Weighted clusters for the spin-1/2 XY model on the bond-decorated trellis lattice, J = (1, 1, 1), Δ = 0

Spins 1/2 sit on the infinite trellis lattice with an extra site on every bond. Its 2D cell has seven sites (A1, A2, B1, B2, C1, C2, D), and B2(1,0) is B2 shifted by (1,0) cells. Each cell's ten bonds form three symmetry classes:
class 1, J₁ = 1: A1–B2, A1–B2(1,0), A2–B1, A2–B1(−1,0) (making chains)
class 2, J₂ = 1: A1–C1, A1–C2, A2–C1, A2–C2(−1,0) (making chains)
class 3, J₃ = 1: A1–D, A2–D(0,−1) (making three-site paths)
H = Σ J (SˣᵢSˣⱼ + SʸᵢSʸⱼ + Δ SᶻᵢSᶻⱼ) counts each bond once, with Δ = 0 and ħ = 1. Bound the ground-state energy per site, e.

Bounds are rounded outwards (lower ones down, upper ones up). Unless stated otherwise, gaps and percentages come from the printed numbers.

Let t₁, t₂, t₃ be the means of ⟨SˣSˣ + SʸSʸ⟩ over each class and z₁, z₂, z₃ those of ⟨SᶻSᶻ⟩ over each class. Then e = (4/7)t₁ + (4/7)t₂ + (2/7)t₃. One bond splits by its total Sᶻ, with levels −0.5, 0.5, 0. Term by term, e ≥ −(10/7) × 0.5 > −0.7143.

Any state bounds e from above. These repeat a unit along the given cell vectors, perhaps with commuting or disjoint gates on top, so that interval arithmetic can evaluate them on the infinite lattice.
optimized unit | repeated by | e ≤
seven unentangled spins | (1,0) (0,1) | −0.3571
seven spins with 10 commuting gates exp(−iθSᶻSᶻ), one a bond, in local axes | (1,0) (0,1) | −0.3924
two 14-site clusters | (2,0) (1,−2) | −0.3856
two 14-site clusters joined by six 4-site gates | (2,0) (1,−2) | −0.3948

For Anderson's cluster bound, spread one cell's total couplings, 4 for t₁, 4 for t₂, 2 for t₃, 0 for z₁, 0 for z₂ and 0 for z₃, over the matching terms in a cluster, to make an operator W. Averaged over its symmetry copies, ⟨W⟩ = 7e in the ground state, so e ≥ λ/7 for its lowest eigenvalue λ. The weights can be tuned, and other terms added with weights that cancel over equivalent places, since neither changes that average. These are six of 50 clusters tried with tuned weights, each the best trade-off of bound and simplicity in its size range, except V, picked as a weaker contrast:
I, A1 with its five neighbours: A1, D, C1, C2, B2, B2(1,0)
II, a class-1 bond with its five neighbours and one further site: A1, B2, C1, D, C2, A1(−1,0), B2(1,0), A2
III, A1 with its five neighbours and four further sites: A1, D, C1, C2, B2, B2(1,0), A2, A2(1,0), A1(1,0), A1(−1,0)
IV, B1 with its two neighbours and nine further sites: B1, A2, A2(1,0), C1, C2, A1, D(0,−1), D(1,−1), C1(1,0), C2(−1,0), B1(1,0), B1(−1,0)
V, an octagon with four of its twelve neighbours: A1, B2, A1(−1,0), D(−1,0), A2(−1,1), B1(−1,1), A2(0,1), D, C1, C2(−1,0), C1(−1,1), C2(−1,1)
VI, B1 with its two neighbours and eleven further sites: B1, A2, A2(1,0), C1, C2, A1, D(0,−1), D(1,−1), C1(1,0), C2(−1,0), B1(1,0), B1(−1,0), A1(0,−1), A1(1,−1)

The table has certified lower bounds on e, with the number of free weights in brackets. The gap is from a row's best bound to the best trial state's energy, relative to that energy's magnitude, 0.3948.
cluster | sites | bonds by class | equal weights | tuned weights | added pair terms | added four-site terms | gap | seconds
I | 6 | 2+2+1 | −0.4286 | none free | none free | none free | 8.6% | 0.1
II | 8 | 3+3+1 | −0.4548 | −0.4194 (8) | −0.4167 (20) | not run | 5.5% | 0.3
III | 10 | 4+4+1 | −0.4772 | −0.4154 (4) | −0.4132 (10) | not run | 4.7% | 0.6
IV | 12 | 4+6+2 | −0.4211 | −0.4117 (6) | −0.4096 (18) | not run | 3.7% | 2
V | 12 | 4+4+4 | −0.4502 | none free | none free | not run | 14% | 0.2
VI | 14 | 4+6+4 | −0.4320 | −0.4092 (8) | −0.4064 (28) | not run | 2.9% | 9
On VI, tuned weights close 61% of the gap from −0.4320 and added pair terms 7.5%. The 10 sites of III beat the 12 of V by 0.037.

Number the sites of IV from 1 to 12. Each row's terms share its weight evenly.
for | terms | equal weight | mean in a ground state of that W | tuned weight
t₁ | 1–2, 1–3 | 2 | −0.276 | 3.5
t₁ | 2–12, 3–11 | 2 | −0.311 | 0.5
t₂ | 2–4, 3–5 | 4/3 | −0.243 | 2.2
t₂ | 2–10, 3–9 | 4/3 | −0.284 | 1.1
t₂ | 4–6, 5–6 | 4/3 | −0.337 | 0.7
t₃ | 2–7, 3–8 | 2 | −0.311 | 2
z₁ | 1–2, 1–3 | 0 | −0.047 | −1.3
z₁ | 2–12, 3–11 | 0 | −0.065 | 1.3
z₂ | 2–4, 3–5 | 0 | −0.029 | −0.3
z₂ | 2–10, 3–9 | 0 | −0.040 | 0.6
z₂ | 4–6, 5–6 | 0 | −0.106 | −0.3
z₃ | 2–7, 3–8 | 0 | −0.065 | 0
Equal weights let t₂ be −0.337 on 4–6 but −0.243 on the equivalent 2–4. Tuning gives these two terms the weights 0.35 and 1.1, and both means become −0.289 in a mixture of the tuned W's lowest states. For total Sᶻ = 0, 1, 2, 3, 4, W's lowest levels are −2.8818, −2.8573, −2.7727, −2.5950, −2.2668, and no other sector goes below the least of them. With these rounded weights, interval Cholesky factorization proves W ≥ −2.8818, so e ≥ −0.4117.

That optimum still tells apart operators that the lattice makes equivalent. Added terms equalize the sets (a) and (b) in turn, each the best of up to four tried, using two of the twelve further free weights.
set | added terms | mean just before its turn | weight
(a) | SˣSˣ + SʸSʸ on 2–5, 3–4 | −0.221 | 0.5
(a) | SˣSˣ + SʸSʸ on 6–9, 6–10 | −0.266 | −0.5
(b) | Sᶻ₂Sᶻ₅, Sᶻ₃Sᶻ₄ | −0.007 | −0.2
(b) | Sᶻ₆Sᶻ₉, Sᶻ₆Sᶻ₁₀ | 0.004 | 0.2
The twelve earlier weights are now 3.4, 0.6, 2, 1.1, 0.9, 2, −1.2, 1.2, 0, 0.6, −0.6, 0. With this rounding, W ≥ −2.8720, so e ≥ −0.4103, a gain of 0.0014. With unrounded weights, the two steps bring 81% and 19% of the gain. The table's −0.4096 comes from a separate certificate, with all 18 free weights tuned to seven decimals.

The best lower bound is the table's entry for VI with added pair terms, whose certificate isn't printed. So −0.4064 ≤ e ≤ −0.3948, which is 0.0377 to 0.0493 below the unentangled state's −0.3571. Quantum Monte Carlo on 896 sites at temperature 1/40 gives an uncertified −0.3972 ± 0.0001, 79% of the way from the lower bound to the upper.
uncertified mean | optimum of cluster VI | best trial state | difference × coefficient in e
t₁ | −0.2822 | −0.2761 | 0.0035
t₂ | −0.2852 | −0.2777 | 0.0043
t₃ | −0.2873 | −0.2743 | 0.0037
z₁ | −0.0463 | −0.0454 | 0.0000
z₂ | −0.0473 | −0.0455 | 0.0000
z₃ | −0.0490 | −0.0451 | 0.0000
The last column adds up to 0.0115, which differs from cluster VI's gap of 0.0116 owing to rounding.

Retuning cluster IV, without added terms, at other values of Δ gives these bounds, beside some of its uncertified means:
Δ | e ≥ | z₁ | z₂ | z₃
−0.6 | −0.3745 | −0.03 | −0.04 | −0.04
−0.4 | −0.3857 | −0.04 | −0.04 | −0.05
−0.2 | −0.3981 | −0.04 | −0.04 | −0.05
0.2 | −0.4264 | −0.05 | −0.05 | −0.06
0.4 | −0.4420 | −0.05 | −0.06 | −0.06
0.8 | −0.4760 | −0.06 | −0.06 | −0.07
Used as a trial state at another Δ, the original ground state has energy e + ((4/7)z₁ + (4/7)z₂ + (2/7)z₃)(Δ), which can't be below that row's bound. Since e ≤ −0.3948, Δ = 0.8 gives (4/7)z₁ + (4/7)z₂ + (2/7)z₃ ≥ (−0.4760 + 0.3948)/0.8 ≥ −0.102 and Δ = −0.6 gives (4/7)z₁ + (4/7)z₂ + (2/7)z₃ ≤ (−0.3745 + 0.3948)/(−0.6) ≤ −0.033.